N-representability conditions along a potential curve: starting from 5 electrons in 6 orbitals of the radical CC1[B]C1 with its C1–C2 bond stretched to 1.75 Å

We compare three geometries.
A. The radical C₃H₆B (SMILES CC1[B]C1, with its heavy atoms numbered from the left), with its C1–C2 bond stretched from 1.51 to 1.75 Å. Bond lengths in Å: C2–H8 1.09.
B. The radical C₃H₆B, with its C1–C2 bond stretched from 1.51 to 2.35 Å. Bond lengths in Å: C2–H8 1.09.
C. The radical C₃H₆B, with its C1–C2 bond stretched from 1.51 to 3.35 Å. Bond lengths in Å: C2–H8 1.09.

We keep 5 electrons in 6 atom-centred combinations of ROHF/6-31G orbitals of the doublet, and freeze the other 24. They are 1 = sp(C2→H8), 2 = s(H8), 3 = sp(C1→C2), 4 = sp(C2→C1), 5 = sp(B), 6 = p(B).

H = Σ h_pq E_pq + ½ Σ (pq|rs)(E_pq E_rs − δ_qr E_ps), where E_pq = a_p†a_q + b_p†b_q, and a and b annihilate up and down electrons. Our bounds are for this finite model, defined by these rounded integrals, with h_pq = h_qp, (pq|rs) = (qp|rs) = (rs|pq) and all others zero. Repulsion integrals under 5 were replaced by their mean field. All energies are in millihartree. H leaves out the nuclear repulsion and the frozen electrons' energy, which change with the geometry, so only the gaps can be compared between geometries. Each integral is given at A/B/C.
h11 = −2108/−2009/−1925, h22 = −1648/−1590/−1541, h33 = −1582/−1316/−1043, h44 = −2066/−1874/−1712, h55 = −1271/−1245/−1225, h66 = −1204/−1178/−1156, h12 = −419/−428/−430, h13 = −39/−7/2, h14 = −105/−77/−43, h15 = 10/9/10, h16 = −57/−54/−53, h23 = −38/−19/−5, h24 = −38/−3/27, h25 = 13/14/15, h26 = 6/5/4, h34 = −296/−108/−22, h35 = 7/7/8, h36 = −3/2/7, h45 = 0/−11/−22, h46 = 56/51/45, h56 = −1/−2/−3
(11|11) = 813/818/819, (11|22) = 497/499/498, (11|33) = 327/254/182, (11|44) = 635/596/573, (11|55) = 257/254/252, (11|66) = 276/273/272, (22|22) = 814/816/815, (22|33) = 236/196/150, (22|44) = 367/355/349, (22|55) = 197/197/196, (22|66) = 213/213/214, (33|33) = 723/621/550, (33|44) = 429/320/215, (33|55) = 180/156/128, (33|66) = 193/167/137, (44|44) = 760/661/591, (44|55) = 253/247/245, (44|66) = 272/269/269, (55|55) = 500/502/505, (55|66) = 434/434/434, (66|66) = 497/495/493
(12|12) = 14/13/13, (14|14) = 64/60/59, (15|15) = 5/5/5, (24|24) = 7/8/8, (34|34) = 11/9/5, (56|56) = 51/51/52
(11|13) = 15/0/0, (11|14) = 22/9/0, (11|15) = −5/−5/−5, (11|16) = −12/−12/−11, (11|25) = −7/−7/−7, (11|34) = −15/−22/−23, (11|45) = 0/5/8, (11|46) = 0/7/10, (22|12) = 22/21/19, (22|13) = 10/0/0, (22|14) = 16/0/−8, (22|16) = −6/−6/−6, (22|23) = 0/−8/−8, (22|24) = −28/−34/−35, (22|25) = −16/−17/−17, (22|34) = 0/−6/−8, (22|45) = 0/0/5, (22|56) = 8/8/8, (33|12) = −6/0/0, (33|13) = −14/−5/0, (33|14) = 20/17/10, (33|24) = 14/11/7, (33|34) = 0/−7/−10, (33|35) = −9/−6/−5, (33|46) = 5/0/0, (33|56) = −6/−6/−5, (44|12) = −22/−16/−12, (44|14) = 26/25/19, (44|24) = 22/19/15, (44|34) = 0/−8/−13, (44|46) = 13/12/13, (55|14) = −15/−15/−14, (55|46) = 5/7/9, (66|14) = −23/−23/−22, (66|46) = 0/0/6
(13|14) = 0/−6/−6, (14|24) = −5/0/0

We want one set of conditions that bounds the energy E of the lowest doublet well at all three geometries. Which are needed where? The variational 2-RDM (two-electron reduced density matrix) lower bound, or bootstrap, is a semidefinite program. Its unknowns are the one- and two-body moments (expectation values), and it minimizes ⟨H⟩ under conditions that the true state meets. The moments that it finds, the minimizer, need not be those of any state. They can be taken real, and averaged over spin rotations. For an open shell, averaging over rotations makes the program smaller but the bound weaker. We start with the sum rules ⟨N⟩ = 5, ⟨E_pq N⟩ = 5⟨E_pq⟩ and ⟨S²⟩ = ¾, and with ⟨O†O⟩ ≥ 0 for every O that removes two electrons (the P condition), adds two (Q) or moves one (G). At each step we try further conditions, going on to larger ones, up to a limit, if none gains much. We shortlist them by their results, and from that list keep the cheapest that lowers the largest gap at least three quarters as much as the best.

For orbital 1, say, α1 = a1†a1, β1 = b1†b1, α1′ = 1 − α1, n1 = E11, m1 = 2 − n1, q1 = n1 − 1, S1 is its spin, and s1 and d1 project on single and double occupation. Numbers are computed in floating point unless they are called proved. Proved bounds are rounded outwards. Unproved energies and gains can be off by 1 in their last digit, as we round them so that they add up. Working uses the printed numbers, an expectation value given without working uses the unrounded moments, and a 0 may be a small number rounded.

The upper bounds come from trial states. Their main configurations are given as the number of electrons in each orbital, with their weights rounded down.
At A, the lowest doublet eigenvector is at −6546.994, with 111110 34.5%, 201110 15.6%, 110210 11.0%, 112010 10.0%, 021110 9.1%, 202010 5.4%.
At B, the lowest doublet eigenvector is at −5895.775, with 111110 40.2%, 201110 18.4%, 021110 10.4%, 110210 7.6%, 112010 6.4%, 202010 3.7%.
At C, the lowest doublet eigenvector is at −5473.594, with 111110 48.0%, 201110 21.8%, 021110 12.5%, 111011 3.1%, 110210 2.8%, 112010 2.3%.

Step 1. P, Q and G leave gaps of 1.729, 2.607 and 3.596.

We look at A. We show a few of the moments, rounded, in units of 10⁻⁴. We mostly pick ones that differ a lot from the trial state's, or that a test below depends on.
moment | meaning | trial state | minimizer
d6 | p(B) doubly occupied | 2 | 0
q5n6 | excess electrons in sp(B) times electrons in p(B) | −1 | −15
S1·S5 | spin correlation of sp(C2→H8) and sp(B) | 30 | 114
S2·S5 | spin correlation of s(H8) and sp(B) | −44 | −104
S4·S5 | spin correlation of sp(C2→C1) and sp(B) | 6 | −28
E61 | an electron from sp(C2→H8) to p(B) | 1378 | 1415
E64 | an electron from sp(C2→C1) to p(B) | −1510 | −1551
Against the trial state, the minimizer changes the terms of H that move no electrons by −2.43. Among the others, it saves most on moving an electron from sp(C2→C1) to p(B) (−0.57), then an electron from sp(C2→H8) to p(B) (−0.48), then a pair from sp(C2→H8) to sp(C2→C1) (−0.32).

To find the numbered tests, we scan thousands of simple inequalities at the minimizer, and pick a few that it breaks, favouring short ones with a large estimated gain.

(1) X = q5 + n6, the electrons in sp(B) and p(B) less 1, takes integer values, so X² ≥ X.
⟨X⟩ = ⟨q5 + n6⟩ = −9 + 447 = 438
⟨X²⟩ = ⟨1 + n6 − s5 + 2 d6 + 2 q5n6⟩ = 10000 + 447 − 9988 + 2(0) + 2(−15) = 429
⟨½X(X − 1)⟩ = ½(429) − ½(438) = −4.5, which is impossible. The trial state gives 2.8.

We look at B.
moment | meaning | trial state | minimizer
q4 | excess electrons in sp(C2→C1) | −140 | −185
q1q4 | excess electrons in sp(C2→H8) times excess electrons in sp(C2→C1) | −275 | −322
S1·S5 | spin correlation of sp(C2→H8) and sp(B) | 33 | 123
S2·S5 | spin correlation of s(H8) and sp(B) | −46 | −147
E64 | an electron from sp(C2→C1) to p(B) | −2118 | −2201
Against the trial state, the minimizer changes the terms of H that move no electrons by −2.99. Among the others, it saves most on moving an electron from sp(C2→C1) to p(B) (−1.20), then an electron from sp(C2→H8) to p(B) (−0.64), then a pair from sp(C2→H8) to sp(C2→C1) (−0.41).

(2) An odd number of electrons in sp(C2→H8) and s(H8) leaves a net spin. With Y = q1 + q2 + 2 q3 + 2 q4 + 1 and T = S1 + S2, Y + 2Tz is odd, so its square is at least 1, and averaging over rotations gives 3Y² + 4T² ≥ 3.
⟨Y²⟩ = ⟨11 + 2 q1 + 2 q2 + 4 q3 + 4 q4 − s1 − s2 − 4 s3 − 4 s4 + 2 q1q2 + 4 q1q3 + 4 q1q4 + 4 q2q3 + 4 q2q4 + 8 q3q4⟩ = 110000 + 2(1120) + 2(−1286) + 4(−353) + 4(−185) − 5805 − 5819 − 4(7367) − 4(7194) + 2(−4100) + 4(202) + 4(−322) + 4(−173) + 4(282) + 8(−2459) = 9732
⟨T²⟩ = ⟨¾ s1 + ¾ s2 + 2 S1·S2⟩ = ¾(5805) + ¾(5819) + 2(−4289) = 140
⟨3Y² + 4T² − 3⟩ = 3(9732) + 4(140) − 30000 = −244, which is impossible. The trial state gives 227. Mixing in 244/471 ≈ 52% of the trial state would repair it, so alone it can close at most that much of the gap.

We look at C.
moment | meaning | trial state | minimizer
S1·S2 | spin correlation of sp(C2→H8) and s(H8) | −4260 | −4296
S1·S3 | spin correlation of sp(C2→H8) and sp(C1→C2) | −255 | −370
S3·S5 | spin correlation of sp(C1→C2) and sp(B) | −531 | −1243
S4·S5 | spin correlation of sp(C2→C1) and sp(B) | 393 | 1011
E64 | an electron from sp(C2→C1) to p(B) | −2491 | −2613
Against the trial state, the minimizer changes the terms of H that move no electrons by −3.35. Among the others, it saves most on moving an electron from sp(C2→C1) to p(B) (−1.69), then an electron from sp(C2→H8) to p(B) (−0.52).

Erdahl's T2 condition is ⟨O†O + OO†⟩ ≥ 0 for any sum O of products of a creator followed by two annihilators. The three-body terms cancel.
(3) This tests the amplitude for moving two electrons from s(H8) to sp(C2→H8) and p(B) with the T2 operators u = b1†a1a2, v = b2†a1a6 and w = b3†a2a3, writing (u,v) for ⟨u†v + vu†⟩.
(u,u) = ⟨α1β1′α2 + α1′β1α2′⟩ = ⟨½ s1 + ⅔ S1·S2⟩ = ½(5813) + ⅔(−4296) = 42.5
(v,v) = ⟨α1β2′α6 + α1′β2α6′⟩ = ⟨¼ − ¼ q1 + ¼ q2 − ¼ q1q2 + ¼ q1n6 − ¼ q2n6 + ⅓ S1·S2 + ⅓ S1·S6 + ⅓ S2·S6⟩ = 2500 − ¼(1175) + ¼(−1304) − ¼(−4088) + ¼(116) − ¼(−250) + ⅓(−4296) + ⅓(−23) + ⅓(−89) ≈ 1524
(w,w) = ⟨α2α3β3′ + α2′α3′β3⟩ = ⟨½ s3 + ⅔ S2·S3⟩ = ½(8977) + ⅔(345) = 4718.5
(u,v) = ⟨−a6†b1†b2a2⟩ = ⟨−½ E12E62⟩ = −½(483) = −241.5
(u,w) = ⟨a1†b3†b1a3⟩ = ⟨−⅔ S1·S3⟩ = −⅔(−370) ≈ 247
(v,w) = 0
For O = 19u + 3v − w, (O,O) = 361(42.5) + 9(1524) + 4718.5 + 114(−241.5) − 38(247) − 6(0) = −3140, which is impossible. The trial state gives 3342. So alone it can close at most 3140/6482 ≈ 48% of the gap.

T1 is like T2, but for products of three annihilators. T2′ extends T2 by letting each of its two squares add its own single annihilators, on any of the same orbitals, to O. Braces limit O to some orbitals. Three sets in braces give the orbitals for each of O's three factors. Doublet or quartet limits O to that spin. We can ask that a few orbitals have a positive reduced density matrix, with only the electron numbers and spins that the other orbitals can complete. Its higher moments are new unknowns, shared with any other condition on those orbitals.
A condition's cost is its number of Lagrange multipliers: one for an equation or inequality, and r(r + 1)/2 for each spin block with r rows, which makes 2034 for P, Q and G. Its gain is the rise in the bound when we add it and solve again.
To search for good orbitals for a type of condition, we estimate the gains of many choices at one geometry, solve with up to three of the most promising, and list the best at that geometry. Other candidates may just take the orbitals of a numbered test. In all we solve with 14 conditions, and list 8.
condition | cost | gain at A | gain at B | gain at C | largest gap
(2) alone | 1 | 0.011 | 0.054 | 0.006 | 3.590
(3) alone | 1 | 0.000 | 0.037 | 0.158 | 3.438
density matrix of {5,6} | 15 | 0.030 | 0.106 | 0.079 | 3.517
T2′ on {1,2} | 81 | 0.000 | 0.000 | 0.000 | 3.596
T1 on {1,2,3,4} | 220 | 0.621 | 0.928 | 1.044 | 2.552
density matrices of {1,2,3}, {1,2,4} and {1,2,6} | 312 | 0.365 | 0.703 | 1.065 | 2.531
T1 on {1,4}{1,2,3,6}{1,2,3,6} | 451 | 0.818 | 1.153 | 1.507 | 2.089
quartet T2 on {1,2,3,4,6}†{1,3,4}{2,3,4} | 465 | 0.689 | 0.647 | 0.601 | 2.995
We keep T1 on {1,4}{1,2,3,6}{1,2,3,6}, and the gaps become 0.911, 1.454 and 2.089.

Step 2. The largest gap is at C.
moment | meaning | trial state | minimizer
S1·S5 | spin correlation of sp(C2→H8) and sp(B) | 49 | 162
S3·S5 | spin correlation of sp(C1→C2) and sp(B) | −531 | −1195
S4·S5 | spin correlation of sp(C2→C1) and sp(B) | 393 | 961
E61 | an electron from sp(C2→H8) to p(B) | 1094 | 1129
E64 | an electron from sp(C2→C1) to p(B) | −2491 | −2590

(4) This tests the amplitude for moving an electron from sp(C2→C1) to p(B) with the T2 operators u = b4†a3a4, v = b4†a3a6 and w = b5†a3a5.
(u,u) = ⟨α3α4β4′ + α3′α4′β4⟩ = ⟨½ s4 + ⅔ S3·S4⟩ = 116
(v,v) = ⟨α3β4′α6 + α3′β4α6′⟩ = ⟨¼ − ¼ q3 + ¼ q4 − ¼ q3q4 + ¼ q3n6 − ¼ q4n6 + ⅓ S3·S4 + ⅓ S3·S6 + ⅓ S4·S6⟩ = 509
(w,w) = ⟨α3α5β5′ + α3′α5′β5⟩ = ⟨½ s5 + ⅔ S3·S5⟩ = 4182
(u,v) = ⟨a6†a4α3 − a6†a4β4⟩ = ⟨−⅓ E64 + ½ E64m4 + ⅙ E64q3 − ⅙ E34E63⟩ = 161
(u,w) = ⟨−a4†b5†b4a5⟩ = ⟨⅔ S4·S5⟩ = 641
(v,w) = ⟨−a6†b5†b4a5⟩ = ⟨−⅙ E64 − ⅙ E64q5 − ⅓ E54E65⟩ = −277
For O = 8u − 3v − w, (O,O) = 64(116) + 9(509) + 4182 − 48(161) − 16(641) + 6(−277) = −3459, which is impossible. The trial state gives 2421.

We solve with 24 conditions, and list 12.
condition | cost | gain at A | gain at B | gain at C | largest gap
(4) with any coefficients | 6 | 0.000 | 0.000 | 0.042 | 2.047
quartet T2 on {1,2,4,6}†{1,4}{2,4} | 78 | 0.000 | 0.006 | 0.070 | 2.019
T2′ on {1,2} | 81 | 0.000 | 0.000 | 0.000 | 2.089
T2 on {4,5}†{3}{4,5,6} | 99 | 0.011 | 0.001 | 0.084 | 2.005
T1 on {3,4,5,6} | 220 | 0.023 | 0.033 | 0.154 | 1.935
density matrices of {1,2,5}, {1,3,4} and {3,4,5} | 312 | 0.120 | 0.202 | 0.338 | 1.751
density matrices of {1,2,4}, {1,2,5} and {3,4,5} | 312 | 0.109 | 0.129 | 0.363 | 1.726
density matrices of {1,2,4}, {1,2,5}, {1,2,6} and {3,4,5} | 416 | 0.113 | 0.156 | 0.400 | 1.689
T2 on {3,4,5} | 423 | 0.010 | 0.016 | 0.103 | 1.986
density matrix of {1,2,3,4} | 846 | 0.241 | 0.424 | 0.587 | 1.502
T1 on {1,2,3,4,6} | 875 | 0.212 | 0.331 | 0.341 | 1.748
T2 on {1,2,4,6}†{2,4}{1,2,6} | 1200 | 0.011 | 0.059 | 0.217 | 1.872
We keep the density matrix of {1,2,3,4}, and the gaps become 0.670, 1.030 and 1.502.

Step 3. The largest gap is at C.
moment | meaning | trial state | minimizer
S1·S5 | spin correlation of sp(C2→H8) and sp(B) | 49 | 105
S3·S5 | spin correlation of sp(C1→C2) and sp(B) | −531 | −1204
S4·S5 | spin correlation of sp(C2→C1) and sp(B) | 393 | 1007
E61 | an electron from sp(C2→H8) to p(B) | 1094 | 1121
E64 | an electron from sp(C2→C1) to p(B) | −2491 | −2592

We solve with 18 conditions, and list 9.
condition | cost | gain at A | gain at B | gain at C | largest gap
density matrices of {1,3,5}, {2,3,5}, {3,4,5} and {3,5,6} | 416 | 0.009 | 0.081 | 0.303 | 1.199
T2 on {3,4,5} | 423 | 0.001 | 0.005 | 0.131 | 1.371
T2′ on {1,2,5} | 606 | 0.007 | 0.002 | 0.000 | 1.502
T2′ on {3,4,5} | 606 | 0.001 | 0.007 | 0.149 | 1.353
quartet T2 on {3,4,5,6}†{1,3,4,5}{2,3,4,5} | 820 | 0.080 | 0.096 | 0.222 | 1.280
density matrix of {2,3,4,5} | 846 | 0.069 | 0.171 | 0.480 | 1.022
density matrices of {2,3,4,5} and {3,4,5,6} | 1692 | 0.154 | 0.264 | 0.577 | 0.925
quartet T2 on {1,2,3,4,5}†{1,2,3,4}{2,3,4,5,6} | 2485 | 0.264 | 0.357 | 0.516 | 0.986
all of T1 | 2695 | 0.335 | 0.484 | 0.867 | 0.635
We keep all of T1, and the gaps become 0.335, 0.546 and 0.635.

Step 4. The largest gap is at C.
moment | meaning | trial state | minimizer
S1·S5 | spin correlation of sp(C2→H8) and sp(B) | 49 | 84
S2·S5 | spin correlation of s(H8) and sp(B) | −58 | −101
S4·S5 | spin correlation of sp(C2→C1) and sp(B) | 393 | 336
E61 | an electron from sp(C2→H8) to p(B) | 1094 | 1114
E64 | an electron from sp(C2→C1) to p(B) | −2491 | −2534

We solve with 5 conditions, and list 3.
condition | cost | gain at A | gain at B | gain at C | largest gap
density matrices of {1,2,4,5} and {1,4,5,6} | 1692 | 0.202 | 0.301 | 0.369 | 0.266
T2′ on {1,2,4,5} | 2928 | 0.029 | 0.019 | 0.012 | 0.623
T2′ on {1,4,5,6} | 2928 | 0.005 | 0.030 | 0.037 | 0.598
We keep the density matrices of {1,2,4,5} and {1,4,5,6}, and the gaps become 0.133, 0.245 and 0.266.

The non-parallelity error, the largest gap less the smallest, has gone from 1.867 to 0.133. For comparison, P, Q and G would leave 0.389, 0.693 and 0.877 with all of T1 at a cost of 2695, or 0.024, 0.058 and 0.085 with all of T2′ at a cost of 30201.

For the member of the multiplet with Sz = S, which S₊ annihilates, instead of the average over rotations, P, Q and G alone would cost 5772 and leave an energy gap of 1.394 at A, 1.994 at B and 2.559 at C.

For the conditions that we kept, the Lagrange multipliers write H as a constant plus terms with nonnegative expectation values (a sum-of-squares certificate, too long to print). Rounding them and the trial states, checking in exact arithmetic and rounding the result outwards proves −6547.128 ≤ E(A) ≤ −6546.993, −5896.021 ≤ E(B) ≤ −5895.774 and −5473.861 ≤ E(C) ≤ −5473.594.
Evaluating the certificate in the trial state shows where the remaining gap at C is, rounded so as to add up: 0.020 in P, 0.002 in Q, 0.049 in G, 0.034 in the density matrix of {1,2,3,4}, 0.123 in all of T1 and 0.038 in the density matrices of {1,2,4,5} and {1,4,5,6}. The other condition has under 0.001.